A ground-state bootstrap for a spin-½ chain of period two with ZXX, XX and Z terms

Each cell n ∈ ℤ has two spins ½, with Pauli matrices (Xₙ, Yₙ, Zₙ) and (X′ₙ, Y′ₙ, Z′ₙ), and

H = Σₙ [Z′ₙXₙ₊₁X′ₙ₊₁ − 2 XₙX′ₙ + 2 Zₙ].

Without a trial state, bound ⟨XₙX′ₙ⟩ and the energy per cell, e, in every translation-invariant ground state.

Bounds are rounded outwards (lower ones down, upper ones up). Widths and percentages come from the printed bounds.

A ground state is stationary and no local operator A can lower its energy, so ⟨[H, A]⟩ = 0 and ⟨A†[H, A]⟩ ≥ 0. For example,

[H, Xₙ] = 2i(2Yₙ),
[H, Zₙ] = 2i(2YₙX′ₙ − Z′ₙ₋₁YₙX′ₙ),
[H, X′ₙ] = 2i(Y′ₙXₙ₊₁X′ₙ₊₁),
[H, Z′ₙ] = 2i(2XₙY′ₙ − Z′ₙ₋₁XₙY′ₙ).

A semidefinite program over locally translation-invariant density matrices on five spins (ordered 1, 1′, 2, …) gives only ⟨XₙX′ₙ⟩ ≥ −1. Each line adds one equation, or the real part of one inequality, rescaled and with its strings translated to the origin. It was picked for its gain and brevity, from up to 12 violated ones tried at that step. Its value at the previous optimum and the program's new bound follow. Any last steps that gained almost nothing are left out.
- A = 2Z₁ + X₁X′₁ − 2iY₁X′₁: ⟨14Z₁ − 8Z′₁ − 20X₁X′₁ − 2Z′₁Z₂ + 13Z′₁X₂X′₂ + 2Y₁Y′₁X₂X′₂ + 4Z₁Z′₁X₂X′₂⟩ ≤ −24 (was 20.00), and now ⟨XₙX′ₙ⟩ ≥ 0.545.
- A = X₁Y′₁: ⟨2Z′₁ − 2Y₁Y′₁ − Z′₁Z′₂ + X₁X′₁X₂X′₂⟩ = 0 (was 0.37), and now ⟨XₙX′ₙ⟩ ≥ 0.569.
- A = Y₁X′₁: ⟨2Z₁ + 2X₁X′₁ − Z′₁Z₂ − Y₁Y′₁X₂X′₂⟩ = 0 (was −0.20), and now ⟨XₙX′ₙ⟩ ≥ 0.584.
- A = 2X₁ − 2iY₁ + Z₁X′₁: ⟨10Z₁ − 2Z′₁ − 7X₁X′₁ − Z′₁Z₂ + 3Z′₁X₂X′₂ − Y₁Y′₁X₂X′₂⟩ ≤ −12 (was −11.63), and now ⟨XₙX′ₙ⟩ ≥ 0.636.

Starting afresh from ⟨XₙX′ₙ⟩ ≤ 1:
- A = X′₁ − X₁Z′₁ + 2iY₁Z′₁: ⟨10Z₁ − 2Z′₁ − 2X₁X′₁ + 2Y₁Y′₁ + Z′₁Z′₂ + 2Z′₁X₂X′₂ + X₁X′₁X₂X′₂⟩ ≤ −8 (was −1.00), and now ⟨XₙX′ₙ⟩ ≤ 0.805.
- A = Y₁X′₁: ⟨2Z₁ + 2X₁X′₁ − Z′₁Z₂ − Y₁Y′₁X₂X′₂⟩ = 0 (was 0.78), and now ⟨XₙX′ₙ⟩ ≤ 0.728.
- A = X₁ − Z₁X′₁ + iZ₁Y′₁: ⟨2X₁X′₁ + Z′₁Z₂ + 3Z′₁X₂X′₂ + Y₁Y′₁X₂X′₂⟩ ≤ 0 (was 1.10), and now ⟨XₙX′ₙ⟩ ≤ 0.714.

Starting afresh from e ≤ 3.349:
- A = 2Y₁ − Y′₁ + 2iZ₁X′₁: ⟨4Z₁ − 4Z′₁ − 9X₁X′₁ − 4Y₁Y′₁ − 4Z₁Z′₁ + 7Z′₁X₂X′₂ + 2Z′₁Y₂Y′₂ + 2Z′₁Z₂Z′₂ − 2Z₁X₂X′₂⟩ ≤ −8 (was 26.09), and now e ≤ −0.902.
- A = 2X₁ − 2iY₁ + iZ₁Y′₁: ⟨16Z₁ − 4Z′₁ − 8X₁X′₁ + 4Y₁Y′₁ + 2Z′₁Z′₂ + 5Z′₁X₂X′₂ + 2X₁X′₁X₂X′₂⟩ ≤ −16 (was −3.53), and now e ≤ −2.142.
- A = 2Z₁ − iY₁X′₁ + 2Z₁Z′₁: ⟨Z₁ − 5X₁X′₁ − 2Y₁Y′₁ − Z′₁Z′₂ + 3Z′₁X₂X′₂ + X₁X′₁X₂X′₂⟩ ≤ −4 (was −2.86), and now e ≤ −2.449.

The state may be averaged over complex conjugation and over the Pauli strings that commute with H, which settles many equations. With the remaining ones that fit the window (for single strings A within it), and the inequalities of all A on k adjacent spins, the bounds are as follows. Widths are those of e, relative to the estimate |e| ≈ 3.34722 from the trial state below.

spins | k | equations | ⟨XₙX′ₙ⟩ | e | width / |e| | time
4 | 1 | 2 | 0.424 to 0.741 | −3.373 to −2.570 | 24% | 0.09 s
5 | 2 | 4 | 0.676 to 0.704 | −3.349 to −3.282 | 2.0% | 0.2 s
6 | 3 | 41 | 0.7000 to 0.7037 | −3.3474 to −3.336 | 0.34% | 1 s
7 | 4 | 57 | 0.70284 to 0.70351 (unconverged) | −3.3476 to −3.3463 (unconverged) | 0.039% | 11 s

A matrix-product state of bond dimension 16 has ⟨XₙX′ₙ⟩ = 0.7031 and proves e ≤ −3.34722. On seven spins:

conditions | ⟨XₙX′ₙ⟩
equations only | −0.704 to 0.7032
equations, k = 1 | 0.617 to 0.7032
equations, k = 2 | 0.6966 to 0.7032
equations, k = 3 | 0.7005 to 0.7032
equations, k = 4 | 0.70284 to 0.70351 (unconverged)
e ≤ −3.34722 only | 0.697 to 0.709
equations, k = 4, e ≤ −3.34722 | 0.70286 to 0.70333 (unconverged)

Without a trial state, the best bounds are 0.70284 ≤ ⟨XₙX′ₙ⟩ ≤ 0.7032 and −3.3474 ≤ e ≤ −3.3463. They come from the first table's row for seven spins, except for the upper bound on ⟨XₙX′ₙ⟩, from the second table's row “equations only”, and the lower bound on e, from the first table's row for six spins. The programs' certificates are not printed.